Ising model on the double hcp lattice, with J₁, J₁′, J₁″ and J₂

The infinite double hcp lattice has sites (0,0,0), (0,0,2) of type A and (0,1,−1), (1,0,1) of type B, repeated with periods (1,1,0), (−1,2,0) and (0,0,4), with metric R² = x² + xy + y² + 2z². Each site has a spin σ = ±1, and H = Σ J σᵢσⱼ, counting each pair once, with couplings labelled by symmetry class.

class | R² | example | pairs per site
1 | 3 | (0,0,0) to (1,0,1), A–B | 3
1′ | 3 | (0,0,0) to (1,1,0), A–A | 3/2
1″ | 3 | (1,0,1) to (0,2,1), B–B | 3/2
2 | 6 | (0,0,0) to (0,2,1), A–B | 3

Bound the ground-state energy per site, E₀, for (J₁, J₁′, J₁″, J₂) = (6, 6, 3, 1), (5, 4, −1, −2), (−8, −8, 9, 3) and (−4, 4, −2, 1).

With spatial averages C = ⟨σᵢσⱼ⟩, the energy per site is E = 3J₁C₁ + (3/2)J₁′C₁′ + (3/2)J₁″C₁″ + 3J₂C₂. An inequality that holds in every state of a small cluster can be averaged over all the cluster's symmetry images. That makes it a linear constraint on these moments in any configuration, periodic or not. Below, a, b, c, … are the values on a cluster's sites, in order, and brackets give the classes of their pairs. Each step adds a constraint that the last optimum violates, and minimizes E again. The steps were picked from a wider search, with the final certificate known.

For (6, 6, 3, 1), E = 18C₁ + 9C₁′ + (9/2)C₁″ + 3C₂. Term by term, E ≥ −69/2 at the moments (C₁, C₁′, C₁″, C₂) = (−1, −1, −1, −1).
On the equilateral triangle a (0,0,0), b (1,1,0), c (1,0,1) [ac, bc in class 1; ab in 1′], ⟨(a+b+c)²⟩ = 3 + 4C₁ + 2C₁′ ≥ 1, as the sum is odd, so L₁ = 1 + 2C₁ + C₁′ ≥ 0. It was −2 at the last optimum; now linear programming gives E ≥ −33/2 at (−1, 1, −1, −1).
On the equilateral triangle a (1,0,1), b (2,1,1), c (0,2,1) [all pairs in class 1″], (a+b+c)² ≥ 1 gives L₂ = 1 + 3C₁″ ≥ 0. It was −2; now E ≥ −27/2 at (−1, 1, −1/3, −1).
On (0,0,0), (1,0,1), (0,2,1) [ab in 1; bc in 1″; ac in 2], (a+b+c)² ≥ 1 gives L₃ = 1 + C₁ + C₁″ + C₂ ≥ 0. It was −4/3; now E ≥ −25/2 at (0, −1, −1/3, −2/3).
On (0,0,0), (1,1,0), (0,2,1) [bc in 1; ab in 1′; ac in 2], (a+b+c)² ≥ 1 gives L₄ = 1 + C₁ + C₁′ + C₂ ≥ 0. It was −2/3; now E ≥ −23/2 at (−1/3, −1/3, −1/3, −1/3).
On a (0,0,0), b (1,1,0), c (−1,2,0), d (1,0,1), e (0,2,1) [ad, bd, be, ce in 1; ab, ac, bc in 1′; de in 1″; ae, cd in 2], ⟨(a+b+c+d+e)²⟩ = 5 + 8C₁ + 6C₁′ + 2C₁″ + 4C₂ ≥ 1, so L₅ = 2 + 4C₁ + 3C₁′ + C₁″ + 2C₂ ≥ 0. It was −4/3; now E ≥ −21/2 at (−2/3, 1/3, −1/3, 0).
On (0,0,0), (0,−1,1), (1,0,1) [ab, ac in 1; bc in 1″], (a+b+c)² ≥ 1 gives L₆ = 1 + 2C₁ + C₁″ ≥ 0. It was −2/3; now E ≥ −19/2 at (−1/3, −1/3, −1/3, 1/3).
The certificate is E + 19/2 = (9/2)L₁ + (1/2)L₂ + (3/2)L₅ + (3/2)L₆, in which no term is negative. From above, a search of periodic cells suggests σ = −1 only where y + 2z ≡ 0, 1 mod 4 (16-site cell). Per cell 32 of 48, 16 of 24, 16 of 24 and 16 of 48 pairs are antiparallel, which matches the optimum, so E₀ = −19/2.
Relative to the ordering energy (a uniformly random configuration’s energy minus this one’s), 19/2, the gap went 263%, 74%, 42%, 32%, 21%, 11%, 0, and dropping one constraint reopens it to 42% (L₁), 11% (L₂), 21% (L₅) or 11% (L₆). For general couplings the multipliers are (3J₁′ − 9J₂)/2 on L₁, (J₁′ + J₁″ − J₁ − 2J₂)/2 on L₂, 3J₂/2 on L₅ and (3J₁ − 3J₁′ + 3J₂)/2 on L₆. Varying J₁″ alone, the proof holds for J₁″ ≥ 2. Below 2 the structure is beaten by σ = +1 on type A and σ = −1 on type B, with moments (−1, 1, 1, −1).

For (5, 4, −1, −2), E = 15C₁ + 6C₁′ − (3/2)C₁″ − 6C₂. With L₁ to L₆, E ≥ −33/2 at (−1, 1, 1, 1).
On the sites of L₃, (a+b−c)² ≥ 1 gives L₇ = 1 + C₁ − C₁″ − C₂ ≥ 0. It was −2; now E ≥ −25/2 at (−1/3, −1/3, −1/3, 1).
The certificate is E + 25/2 = 6L₁ + (1/2)L₂ + 3L₇ + 3(1 − C₂). Take σ = −1 only where x + y ≡ 0 mod 2 (8-site cell). Per cell 16 of 24, 8 of 12, 8 of 12 and 0 of 24 pairs are antiparallel, which matches the optimum, so E₀ = −25/2.
Relative to the ordering energy, 25/2, the gap went 32%, 0, and dropping one constraint reopens it to 21% (L₁) or 32% (L₇). Dropping just L₂ costs nothing. The simpler choice of σ = +1 on type A and σ = −1 on type B has moments (−1, 1, 1, −1), so the certificate's nonzero terms are L₂ = 4 and 1 − C₂ = 2, and it lies (1/2)·4 + 3·2 = 8 above the lower bound.

For (−8, −8, 9, 3), E = −24C₁ − 12C₁′ + (27/2)C₁″ + 9C₂. With L₁ to L₇, E ≥ −99/2 at (1, 1, −1/3, −1).
On the sites of L₆, (b+c−a)² ≥ 1 gives L₈ = 1 − 2C₁ + C₁″ ≥ 0. It was −4/3; now E ≥ −67/2 at (1/3, 1, −1/3, −1).
On the sites of L₄, (a−b+c)² ≥ 1 gives L₉ = 1 − C₁ − C₁′ + C₂ ≥ 0. It was −4/3; now E ≥ −43/2 at (1/3, 1, −1/3, 1/3).
The certificate is E + 43/2 = 2L₂ + (15/2)L₈ + 9L₉ + 3(1 − C₁′). Take σ = −1 only where 2x + 2y + 3z ≡ 1 mod 6 (12-site cell). Per cell 12 of 36, 0 of 18, 12 of 18 and 12 of 36 pairs are antiparallel, which matches the optimum, so E₀ = −43/2.
Relative to the ordering energy, 43/2, the gap went 130%, 56%, 0, and dropping one constraint reopens it to 19% (L₂), 47% (L₈) or 56% (L₉). As C₁ = 1/3 + (1/6)L₂ − (1/2)L₈, any configuration within ε of E₀ has 1/3 − (1/15)ε ≤ C₁ ≤ 1/3 + (1/12)ε.

For (−4, 4, −2, 1), E = −12C₁ + 6C₁′ − 3C₁″ + 3C₂. With L₁ to L₉, E ≥ −24 at (1, −1, 1, −1).
On the sites of L₁, (a+b−c)² ≥ 1 gives L₁₀ = 1 − 2C₁ + C₁′ ≥ 0. It was −2; now E ≥ −12 at (1/3, −1/3, 1, −1).
On the sites of L₃, (a−b+c)² ≥ 1 gives L₁₁ = 1 − C₁ − C₁″ + C₂ ≥ 0. It was −4/3; now E ≥ −9 at (0, −1, 1, 0).
On (2,−1,0), (0,0,0), (1,1,0) [all pairs in class 1′], (a+b+c)² ≥ 1 gives L₁₂ = 1 + 3C₁′ ≥ 0. It was −2; now E ≥ −8 at (1/3, −1/3, 1, 1/3).
The certificate is E + 8 = (9/2)L₁₀ + 3L₁₁ + (1/2)L₁₂. Take σ = −1 only where x + y + z ≡ 0 mod 2 (8-site cell). Per cell 8 of 24, 8 of 12, 8 of 12 and 24 of 24 pairs are antiparallel, and the moments are (1/3, −1/3, −1/3, −1), so E₀ = −8.
Relative to the ordering energy, 8, the gap went 200%, 50%, 13%, 0, and dropping one constraint reopens it to 75% (L₁₀), 50% (L₁₁) or 13% (L₁₂). The simpler choice of σ = +1 everywhere has moments (1, 1, 1, 1), so the certificate's nonzero term is L₁₂ = 4, and it lies (1/2)·4 = 2 above the lower bound.

The searches whose results were kept took 1 s.